Effective mass along ∇x from the ground state's density, in a hexagonal lattice with plane group p3m1

In the infinite continuum, H = −∇² + (∇²√ρ)/√ρ has ground state √ρ, where

ρ = 1 + 0.15 C₁ + 0.15 C₂
C₁ = sin x − sin y − sin(x − y)
C₂ = sin(3x − 2y) − sin(3x − y) + sin(2x − 3y) − sin(2x + y) − sin(x − 3y) + sin(x + 2y)

The coordinates are the phases of the reciprocal basis vectors, in which ∇² = ∂x² + ∂x∂y + ∂y². For small k along ∇x the lowest band is φ|k|². Bound φ = m/m*, which is also a mean-field condensate's superfluid fraction at this density.

Bounds are rounded outwards (lower ones down, upper ones up). Percentages come from the printed numbers.

For periodic u, the state √ρ exp(iκ(x + u)) has energy κ²J, where J = ⟨ρ|∇(x + u)|²⟩ is a mean over the cell. The best u is exact to order κ², so φ = min J. Subdividing the cell proves 0.31 ≤ ρ ≤ 1.69, so φ ≥ 0.31. By Cauchy–Schwarz, any conserved current also gives a lower bound. A uniform one gives φ ≥ 1/⟨1/ρ⟩ ≥ 0.87. At fixed x, ρ averages to 1 + 0.15 sin x, so the best u(x) gives the harmonic mean of that, φ ≤ 0.989.

Any u has a residual r = ∇·ρ∇(x + u), and correcting it would lower J by exactly ⟨r (−∇·ρ∇)⁻¹ r⟩. Replacing ρ there by its extremes puts the minimum between J − R/0.31 and J − R/1.69, where R = ⟨r (−∇²)⁻¹ r⟩. These 29 waves are needed, with −∇²f = tf:

wave | t | mean square
f₁ = cos x | 1 | 1/2
f₂ = cos y + cos(x − y) | 1 | 1
f₃ = cos(3x − y) + cos(2x + y) | 7 | 1
f₄ = cos(3x − 2y) + cos(x + 2y) | 7 | 1
f₅ = cos(2x − 3y) + cos(x − 3y) | 7 | 1
f₆ = sin x | 1 | 1/2
f₇ = sin y + sin(x − y) | 1 | 1
f₈ = sin(2x − y) + sin(x + y) | 3 | 1
f₉ = sin 2x | 4 | 1/2
f₁₀ = sin 2y + sin(2x − 2y) | 4 | 1
f₁₁ = sin(3x − y) + sin(2x + y) | 7 | 1
f₁₂ = sin(3x − 2y) + sin(x + 2y) | 7 | 1
f₁₃ = sin(2x − 3y) − sin(x − 3y) | 7 | 1
f₁₄ = sin 3x | 9 | 1/2
f₁₅ = sin 3y + sin(3x − 3y) | 9 | 1
f₁₆ = sin(4x − 2y) + sin(2x + 2y) | 12 | 1
f₁₇ = sin(4x − y) + sin(3x + y) | 13 | 1
f₁₈ = sin(4x − 3y) + sin(x + 3y) | 13 | 1
f₁₉ = sin(3x − 4y) − sin(x − 4y) | 13 | 1
f₂₀ = sin 4x | 16 | 1/2
f₂₁ = sin 4y + sin(4x − 4y) | 16 | 1
f₂₂ = sin(5x − y) + sin(4x + y) | 21 | 1
f₂₃ = sin(5x − 4y) + sin(x + 4y) | 21 | 1
f₂₄ = sin(4x − 5y) − sin(x − 5y) | 21 | 1
f₂₅ = sin 5x | 25 | 1/2
f₂₆ = sin 5y + sin(5x − 5y) | 25 | 1
f₂₇ = sin(6x − 3y) + sin(3x + 3y) | 27 | 1
f₂₈ = sin(6x − 2y) + sin(4x + 2y) | 28 | 1
f₂₉ = sin(6x − 4y) + sin(2x + 4y) | 28 | 1

∇x·∇C₁ = f₁ − 0.5 f₂ and ∇x·∇C₂ = −2.5 f₃ + 2 f₄ + 0.5 f₅. So u = 0 has r = 0.15 f₁ − 0.075 f₂ − 0.375 f₃ + 0.3 f₄ + 0.075 f₅ and R = 0.15²×(1/2)/1 + 0.075²×1/1 + 0.375²×1/7 + 0.3²×1/7 + 0.075²×1/7 ≈ 0.05063, giving 0.836 ≤ φ ≤ 0.971, which gains nothing from below. Next vary u in f₁, f₂, f₃ and f₄.

−∇·(C₁∇f₁) = (1/4) f₇ − (3/4) f₈ + f₉
−∇·(C₂∇f₁) = (3/4) f₈ − (1/2) f₁₀ − (1/4) f₁₃ + (3/4) f₁₅ + (3/2) f₁₆ − (7/4) f₁₇
−∇·(C₁∇f₂) = −(1/2) f₆ + (1/4) f₇ + (3/4) f₈ − f₁₀
−∇·(C₂∇f₂) = −(3/4) f₈ + f₉ − (1/2) f₁₀ + (1/4) f₁₁ − (1/4) f₁₂ − (3/2) f₁₄ + (3/4) f₁₅ − (3/2) f₁₆ + (7/4) f₁₈ + (7/4) f₁₉
−∇·(C₁∇f₃) = −(9/4) f₈ + 5 f₉ + (13/4) f₁₂ − (15/2) f₁₄ − (9/2) f₁₆ + (19/4) f₁₇
−∇·(C₂∇f₃) = −(1/4) f₇ − (7/4) f₁₂ − (7/4) f₁₃ + 3 f₁₆ − 4 f₂₁ + (21/4) f₂₂ + (21/4) f₂₃ − (25/2) f₂₅ + (27/4) f₂₇ − 7 f₂₈
−∇·(C₁∇f₄) = (9/4) f₈ − (5/2) f₁₀ − (13/4) f₁₁ + (15/4) f₁₅ + (9/2) f₁₆ − (19/4) f₁₈
−∇·(C₂∇f₄) = −(1/4) f₇ − (3/4) f₈ + (7/4) f₁₁ − (7/4) f₁₃ + 8 f₂₀ − (21/4) f₂₂ − (21/4) f₂₄ + (25/4) f₂₆ − (27/4) f₂₇ + 7 f₂₉

With coefficients c₁, c₂, c₃ and c₄, J = 1 − 0.15 c₁ + 0.15 c₂ + 0.75 c₃ − 0.6 c₄ + 0.5 c₁² + c₂² + 7 c₃² + 7 c₄². Near its minimum, u = 0.15 f₁ − 0.07 f₂ − 0.05 f₃ + 0.04 f₄ has J ≈ 0.9504 and
r = −0.005 f₂ − 0.025 f₃ + 0.02 f₄ + 0.075 f₅ − 0.00525 f₆ − 0.003375 f₇ − 0.025875 f₈ + 0.0255 f₉ + 0.0105 f₁₀ + 0.011625 f₁₁ + 0.008625 f₁₂ + 0.003 f₁₃ − 0.072 f₁₄ − 0.0315 f₁₅ − 0.08775 f₁₆ + 0.075 f₁₇ + 0.046875 f₁₈ + 0.018375 f₁₉ − 0.048 f₂₀ − 0.03 f₂₁ + 0.070875 f₂₂ + 0.039375 f₂₃ + 0.0315 f₂₄ − 0.09375 f₂₅ − 0.0375 f₂₆ + 0.091125 f₂₇ − 0.0525 f₂₈ − 0.042 f₂₉.
Then R ≈ 0.00422 (its largest parts being 19% from f₅, 15% from f₁₆ and 10% from f₁₇), so 0.936 ≤ φ ≤ 0.948. The best u has the symmetry of ∇x·∇ρ, and all such waves up to a cutoff give:

symmetrized waves in u | J ≤ | φ ≥ | φ ≤ | width/(1 − φ) | time
17 with t ≤ 7 | 0.9489 | 0.9381 | 0.9469 | 16% | 1 ms
40 with t ≤ 19 | 0.9468 | 0.9416 | 0.9458 | 7.6% | 5 ms
90 with t ≤ 48 | 0.94490 | 0.94451 | 0.94483 | 0.58% | 2 ms
202 with t ≤ 108 | 0.9447472 | 0.9447358 | 0.9447452 | 0.017% | 8 ms
398 with t ≤ 211 | 0.94474236 | 0.94474212 | 0.94474232 | 0.00036% | 16 ms

So 1.05848968 ≤ m*/m ≤ 1.05848991. Second order in ρ − 1 gives 1 − 0.05063, which is provably too high, by about 8.4% of 1 − φ.

Changing the modulation gives:

ρ | second order | certified φ
1 + 0.075 C₁ + 0.075 C₂ | 0.9873 | [0.9870, 0.9871]
1 + 0.15 C₂ | 0.9663 | [0.9644, 0.9645]
1 + 0.15 C₁ | 0.9831 | [0.9827, 0.9828]